Moment hierarchy for the spin-1 Heisenberg model on a bond-depleted body-centred cubic lattice, J = (1, 0.2, 0.3, −0.4)

Spins 1 sit on an infinite body-centred cubic lattice with 1/5 of its bonds removed. Its 3D cell has five sites (A, B1, B2, C1, C2), and C1(1,0,0) is C1 shifted by (1,0,0) cells. Each cell's 16 bonds form four symmetry classes:
class 1, J₁ = 1: B1–C1, B1–C1(1,0,0), B1–C1(1,1,0), B2–C2, B2–C2(−1,0,0), B2–C2(−1,−1,0) (making sheets)
class 2, J₂ = 0.2: A–B1, A–B1(0,−1,0), A–B1(−1,−1,0), A–B2, A–B2(1,0,0), A–B2(0,−1,0) (making sheets)
class 3, J₃ = 0.3: B1–C2, B2–C1 (making dimers)
class 4, J₄ = −0.4: A–C1(0,−1,−1), A–C2(0,0,1) (making three-site paths)
H = Σ J Sᵢ·Sⱼ counts each bond once, with ħ = 1. Bound the ground-state energy per site, e.

Bounds and proved ranges are rounded outwards (lower ends down, upper ends up), and a tiny safety margin can shift even round values. Gaps and percentages come from the printed numbers.

Let c₁, c₂, c₃, c₄ be the means of ⟨S·S⟩ over each class. Then e = 1.2 c₁ + 0.24 c₂ + 0.12 c₃ − 0.16 c₄. Squares give a first bound. Their four-spin terms cancel by S×S = iS, and an unbonded pair is given its extreme S·S.
Let S be B1's spin, and L₁ the sum over C1, C1(1,0,0), C1(1,1,0), L₂ the sum over A, A(0,1,0), A(1,1,0) and L₃ the spin of C2. For U = −4.68 S − L₁ − 0.18 L₂ − 0.28 L₃ + iS×(L₁ + 0.18 L₂ + 0.28 L₃) and V = 4.68 + S·(L₁ + 0.18 L₂ + 0.28 L₃),
  0 ≤ U†·U + V² = 65.7072 + 25.08 S·L₁ + 4.9572 S·L₂ + 7.6272 S·L₃ + 3L₁² + 1.08 L₁·L₂ + 1.68 L₁·L₃ + 0.0972 L₂² + 0.3024 L₂·L₃ + 0.2352 L₃².
On average S·L₁ = 3c₁, S·L₂ = 3c₂, S·L₃ = c₃, L₁² ≤ 12, L₁·L₂ ≤ 9, L₁·L₃ ≤ 3, L₂² ≤ 12, L₂·L₃ ≤ 3 and L₃² = 2, so 75.24 c₁ + 14.8716 c₂ + 7.6272 c₃ ≥ −119.0112.
Multiplying by 0.01595 gives e ≥ −1.89823 + R, with the remainder R = −0.00008 c₁ + 0.0028 c₂ − 0.00166 c₃ − 0.16 c₄ (rounded away from zero). Since c₁ ≤ 1, c₂ ≥ −2, c₃ ≤ 1 and c₄ ≤ 1, R ≥ −0.16734. So e ≥ −2.0656.

Any state bounds e from above. These repeat a unit along the given cell vectors, perhaps with commuting or disjoint gates on top, so that interval arithmetic can evaluate them on the infinite lattice.
optimized unit | repeated by | e ≤
five unentangled spins | (1,0,0) (0,1,0) (0,0,1) | −1.72 + 10⁻⁶
five spins with 16 commuting gates exp(−iθSᶻSᶻ), one a bond, in local axes | (1,0,0) (0,1,0) (0,0,1) | −1.9024
two 10-site clusters | (2,1,0) (1,2,1) (1,0,1) | −1.8466
one 8-site and one 7-site cluster joined by three 3-site and three 2-site gates | (2,1,0) (1,0,1) (0,1,1) | −1.9116

The matrix ⟨P†Q⟩ over any list of operators is positive semidefinite in every state. A ground state averaged over symmetries keeps its energy, so entries can be equated under translations and 12 point operations, and many vanish or coincide by spin symmetries and time reversal. Optimizing over the remaining entries, or moments, is a semidefinite program, whose dual certificate is verified in interval arithmetic. Lists are centred on A, B1 and C1, with 1 included, and reach is the sum of an operator's sites' distances from the centre, in bonds. For example, with A, B1, C2(0,0,1) as sites 0 to 2, the matrix's real part, summed over components, includes
P \ Q | S₀ | S₁ | S₂ | iS₀×S₁ | iS₀×S₂
S₀ | 2 | c₂ | c₄ | −c₂ | −c₄
S₁ | c₂ | 2 | ⟨S₁·S₂⟩ | c₂ | 0
S₂ | c₄ | ⟨S₁·S₂⟩ | 2 | 0 | c₄
iS₀×S₁ | −c₂ | c₂ | 0 | 4 − c₂ − ⟨(S₀·S₁)²⟩ | 2⟨S₁·S₂⟩ − Re⟨(S₀·S₁)(S₀·S₂)⟩
iS₀×S₂ | −c₄ | 0 | c₄ | 2⟨S₁·S₂⟩ − Re⟨(S₀·S₁)(S₀·S₂)⟩ | 4 − c₄ − ⟨(S₀·S₂)²⟩

rung | operators added (how many at each centre) | moments | e ≥ | relative gap to −1.9116 | uncertified c₁, c₂, c₃, c₄ | seconds
1 | Sᵢ to reach 1 (9+8+6) | 17 | −3.4401 | 80% | −2.00, −2.00, −2.00, 2.00 | <0.1
2 | Sᵢ to reach 2 (35+30+28) | 73 | −3.4401 | 80% | −2.00, −2.00, −2.00, 2.00 | <0.1
3 | Sᵢ·Sⱼ on bonds to reach 1 (8+7+5) | 93 | −3.4401 | 80% | −2.00, −2.00, −2.00, 2.00 | <0.1
4 | Sᵢ×Sⱼ on bonds to reach 1 (8+7+5) | 93 | −2.0497 | 7.2% | −1.27, −1.06, −0.97, 0.98 | <0.1
5 | rank-2 SᵢSⱼ on bonds to reach 1 (8+7+5) | 93 | −2.0497 | 7.2% | −1.27, −1.06, −0.97, 0.98 | <0.1
6 | products of spins two steps apart to reach 2 (162+129+96) | 921 | −1.9714 | 3.1% | −1.23, −1.00, −0.94, 0.91 | 0.7
7 | three-spin products to reach 2 (112+84+40) | 1168 | −1.9670 | 2.9% | −1.22, −1.00, −0.95, 0.91 | 2
8 | Sᵢ to reach 3 (83+83+77); Sᵢ·Sⱼ on bonds to reach 3 (52+44+36); Sᵢ×Sⱼ on bonds to reach 3 (52+44+36); rank-2 SᵢSⱼ on bonds to reach 3 (52+44+36) | 3393 | −1.9474 | 1.9% | −1.21, −0.99, −0.95, 0.92 | 18
Rank 2 is the symmetric traceless part of the tensor product, and pairs two steps apart get all three products. Three-spin products live on connected triples, as Sᵢ(Sⱼ·Sₖ) and Sᵢ·(Sⱼ×Sₖ). The levels of a bond require −c₄ ≥ −1, but rungs 1, 2 and 3 have −2.00, −2.00 and −2.00. Rung 4 has −0.98.

Starting from rung 7's −1.9670, each group of operators is either dropped or extended by one shell, and the extensions' gains were used to choose rung 8:
operators | e ≥ if dropped | next reach (how many) | moments | e ≥ if extended
Sᵢ | −2.0276 | 3 (83+83+77) | 2576 | −1.9516
Sᵢ·Sⱼ on bonds | −1.9724 | 3 (52+44+36) | 1742 | −1.9667
Sᵢ×Sⱼ on bonds | −2.0057 | 3 (52+44+36) | 2255 | −1.9536
rank-2 SᵢSⱼ on bonds | −1.9670 | 3 (52+44+36) | 2742 | −1.9670
products of spins two steps apart | −2.0135 | not run | – | –
three-spin products | −1.9714 | not run | – | –
Dropping Sᵢ costs most, 0.0606 or 109% of that rung's gap. Of the extensions that were run, that of Sᵢ gains most, 0.0154 or 28% of that rung's gap.

Rung 8 raises the −2.0656 worked out above to −1.9474, with a separate certificate that isn't printed. So −1.9474 ≤ e ≤ −1.9116, which is 0.1916 to 0.2274 below the unentangled state's −1.72. Quantum Monte Carlo on 1080 sites at temperature 1/20 gives an uncertified −1.9271 ± 0.0005, 57% of the way from the lower bound to the upper. Minimizing and maximizing a mean under rung 7 and e ≤ −1.9116 bounds it too.
symmetry-averaged mean | rung 8, uncertified | best trial state | proved range
c₁ | −1.207 | −1.192 | −1.268 to −1.130
c₂ | −0.994 | −0.967 | −1.120 to −0.656
c₃ | −0.947 | −0.849 | not run
c₄ | 0.916 | 0.918 | 0.523 to 0.996
S·S on A–C1 (2 steps) | 0.935 | not run | 0.581 to 0.995
S·S on A–A(1,0,0) (2 steps) | 0.991 | not run | ≥ 0.372
S·S on A–A(0,0,1) (3 steps) | 1.016 | not run | ≥ 0.127
S·S on A–B1(1,0,0) (3 steps) | −0.925 | not run | not run
S·S on A–B1(0,0,−1) (4 steps) | −0.927 | not run | not run

At other values of J₄, rung 7 and a state with commuting gates, its repeating unit and angles chosen afresh for each row, give these bounds, beside the rung's uncertified means:
J₄ | e ≥ | e ≤ | relative gap | c₁ | c₂ | c₃ | c₄ | S·S on A–C1
−1 | −2.1903 | −2.1280 | 2.9% | −1.21 | −1.00 | −0.96 | 0.94 | 0.94
−0.8 | −2.1151 | −2.0526 | 3.0% | −1.22 | −1.00 | −0.96 | 0.94 | 0.94
−0.6 | −2.0406 | −1.9773 | 3.2% | −1.22 | −1.00 | −0.95 | 0.93 | 0.94
−0.2 | −1.8947 | −1.8278 | 3.7% | −1.23 | −0.99 | −0.94 | 0.89 | 0.93
0 | −1.8282 | −1.7535 | 4.3% | −1.23 | −0.98 | −0.93 | 0.00 | 0.92
0.4 | −1.9895 | −1.9136 | 4.0% | −1.22 | −1.00 | −0.94 | −1.11 | 0.92